Second-order bounds on the electric field gradient at O9 in juglone

Juglone, C₁₀H₆O₃, has the SMILES O=C1C=CC(=O)c2c(O)cccc12, whose order numbers its heavy atoms. It is held planar, with these (y, z) in Å: O1 (−1.76, 2.61), C2 (−0.74, 1.93), C3 (0.59, 2.59), C4 (1.74, 1.88), C5 (1.74, 0.41), O6 (2.82, −0.20), C7 (0.45, −0.29), C8 (0.41, −1.71), O9 (1.51, −2.46), C10 (−0.84, −2.36), C11 (−2.02, −1.62), C12 (−1.99, −0.22), C13 (−0.77, 0.44), H on O9 (2.29, −1.83). The other hydrogens lie on the outer bisectors, with C–H = 1.09 Å. Ĥ is the Coulomb Hamiltonian of 8 of its 14 valence π electrons (82 electrons in all are frozen) in 8 orbitals: π₄² π₅² π₆² π₇² of Hartree–Fock (RHF) in 6-31G, and the lowest 4 of the 6 virtual π combinations closest to the STO-3G space. Its rounded integrals define a finite-basis problem, not the continuum one. Energies are in Eh, with totals counted from E(RHF) = −606.511 Eh. The Fock levels are π₄ −0.496 (18% each on C12 and O9), π₅ −0.415 (37% on C4), π₆ −0.377 (26% each on C11 and C7), π₇ −0.337 (27% on C12), π₈ 0.048, π₉ 0.171 (25% on C8), π₁₀ 0.192 (19% on C3) and π₁₁ 0.270 (21% on C5). Percentages are uncertified weights of orbitals on atoms and, below, of vectors in excitations i → a of the RHF determinant (only the largest are listed).

ψ is the lowest of 1764 ¹A′ states (in Cs), and A is the electric field gradient at O9, Σq(3x² − r²)/r⁵ over all other charges q, about that nucleus (in a.u.). Operators are projected on these states. Enclose ⟨A⟩ in ψ with a width quadratic in the error of the trial states φ: configuration interaction truncated by excitation rank. A sharp floor under the second level may be used. Bounds are rounded outwards. Widths are taken from the printed bounds; other table entries, intermediate steps and diagnostics use unrounded values.

As exceptions, shares of the width and ratios quoted in the text come from the printed numbers. The bound s on the sine of φ's angle to ψ is rounded up.

The one-electron matrix of A has the rounded eigenvalues −1.489, 0.001, 0.002 (×2), 0.003, 0.005, 0.007, 0.008, and the nuclei and frozen electrons add 0.817. Filling the unrounded ones from either end with 4 pairs gives A₋ = −2.16 ≤ A ≤ A₊ = 0.87. The second ¹A′ level (80% π₇ → π₈), rounded down, is β = 0.160. A verified Cholesky factorization of Ĥ − β plus a rank-one term proves that only ψ lies below it (this step needs the whole matrix, and is not timed below). Let E and a be the means in φ, r = (Ĥ − E)φ, σ = ‖r‖ and f = (A − a)φ. By Temple and Eckart, the sine of φ's angle to ψ is at most s = σ/√(σ² + (β − E)²).

For x ⊥ φ, subtracting [Ĥ, |x⟩⟨φ| − |φ⟩⟨x|] from A leaves ⟨A⟩ unchanged since ψ is an eigenstate (the hypervirial theorem). In φ, the mean becomes a′ = a − 2⟨r, x⟩ and the spread ρ = ‖f − Kx‖, where K is Ĥ − E projected off φ. Splitting ψ along and across φ then puts ⟨A⟩ between a′ ∓ 2sρ + s²(A∓ − a′ ∓ 2σ‖x‖), and solving Kx ≈ f removes the term linear in s.

CISDTQ5 has E = −0.0480 and σ = 0.006126, so s = 0.006126/√(0.006126² + 0.2080²) ≈ 0.0295. It has a = −1.41459, ‖f‖ = 0.8587 and ⟨r, f⟩ = −1.15×10⁻⁶. On f, K has mean 0.43773 and root mean square 0.46075, so the best multiple is x = (0.43773/0.46075²) f = 2.06 f, with ρ = 0.8587×√(1 − (0.43773/0.46075)²) ≈ 0.268. With x minimizing ρ among m vectors f, Kf, …:
m | ms | ρ | ‖x‖ | a′ | 2sρ | lower | upper
0 | – | 0.859 | 0 | −1.41459 | 0.0505 | −1.47 | −1.36
1 | 8 | 0.268 | 1.77 | −1.41458 | 0.0158 | −1.432 | −1.396
2 | 14 | 0.119 | 2.08 | −1.41457 | 0.00698 | −1.423 | −1.405
4 | 21 | 0.0516 | 2.20 | −1.41459 | 0.00304 | −1.4183 | −1.4095
8 | 29 | 0.00840 | 2.25 | −1.41460 | 0.000495 | −1.4158 | −1.4120
16 | 42 | 0.000103 | 2.26 | −1.41460 | 6.07×10⁻⁶ | −1.4153 | −1.4125

At m = 16 the bounds are −1.41460 − 6.07×10⁻⁶ − 0.000866×(0.745 + 0.028) and −1.41460 + 6.07×10⁻⁶ + 0.000866×(2.285 + 0.028). The two terms in ρ are then 0.43% of the width, against 92% at m = 0. The last x is 31% π₇ → π₉, 25% π₄ → π₉ and 16% π₇ → π₈, and its largest contributions to a′ − a are −5.9×10⁻⁶ (π₅² π₆² π₇² → π₈² π₉² π₁₀²), −5.8×10⁻⁶ (π₄ π₅² π₆² π₇ → π₈² π₉² π₁₀²) and −4.3×10⁻⁶ (π₅² π₆² π₇² → π₈² π₉ π₁₀² π₁₁).

Diagonalization gives −1.4145954, from which these errors are counted. Each row uses the first m within 15% of its best width (before clipping to A's range), and the last column divides its width by 0.00597, the distance from RHF's −1.40863 to the uncertified true −1.41460 (A₋ or A₊ marks a bound no better than that):
φ | dimension | σ | s | error of a | of the last a′ | width at m = 0 | m used | lower | upper | relative width
RHF | 1 | 0.188 | 0.763 | 0.0060 | −0.0095 | 3.0 | 2 | A₋ | 0.8 | 500
CISD | 153 | 0.0569 | 0.267 | 0.00011 | −0.00045 | 1.3 | 8 | −1.50 | −1.22 | 47
CISDT | 569 | 0.0495 | 0.234 | 0.00052 | −0.00019 | 0.98 | 8 | −1.48 | −1.27 | 35
CISDTQ | 1195 | 0.00873 | 0.0420 | −1.0×10⁻⁵ | −7.5×10⁻⁶ | 0.16 | 16 | −1.4160 | −1.4105 | 0.92
CISDTQ5 | 1611 | 0.00613 | 0.0295 | 6.9×10⁻⁶ | −1.7×10⁻⁶ | 0.11 | 16 | −1.4153 | −1.4125 | 0.47
CISDTQ56 | 1747 | 0.000291 | 0.00140 | −2.7×10⁻⁷ | −1.2×10⁻⁸ | 0.0050 | 16 | −1.4145972 | −1.4145907 | 0.0011

From CISD to CISDTQ56, s falls 190-fold, the plain width 260-fold and the corrected one 43000-fold. The RHF value, −1.40862787, is first excluded by CISDTQ, and CISDTQ56 proves that correlation in this space lowers ⟨A⟩ by 0.0059628 to 0.0059694 a.u. ⟨A⟩ is negative, as CISD is the first to prove. Of the uncertified shift, −0.0060, changes of occupation (chiefly π₅ −0.046, π₆ −0.039, π₇ −0.046, π₈ +0.053 and π₁₀ +0.040) supply 0.0175. The other −0.0235 is off-diagonal, A_pq times the density matrix, with its largest terms from π₇–π₉ (2×0.345×(−0.0151) ≈ −0.010), π₄–π₇ (2×0.559×(−0.00836) ≈ −0.0093) and π₉–π₁₁ (2×0.140×(−0.0149) ≈ −0.0042).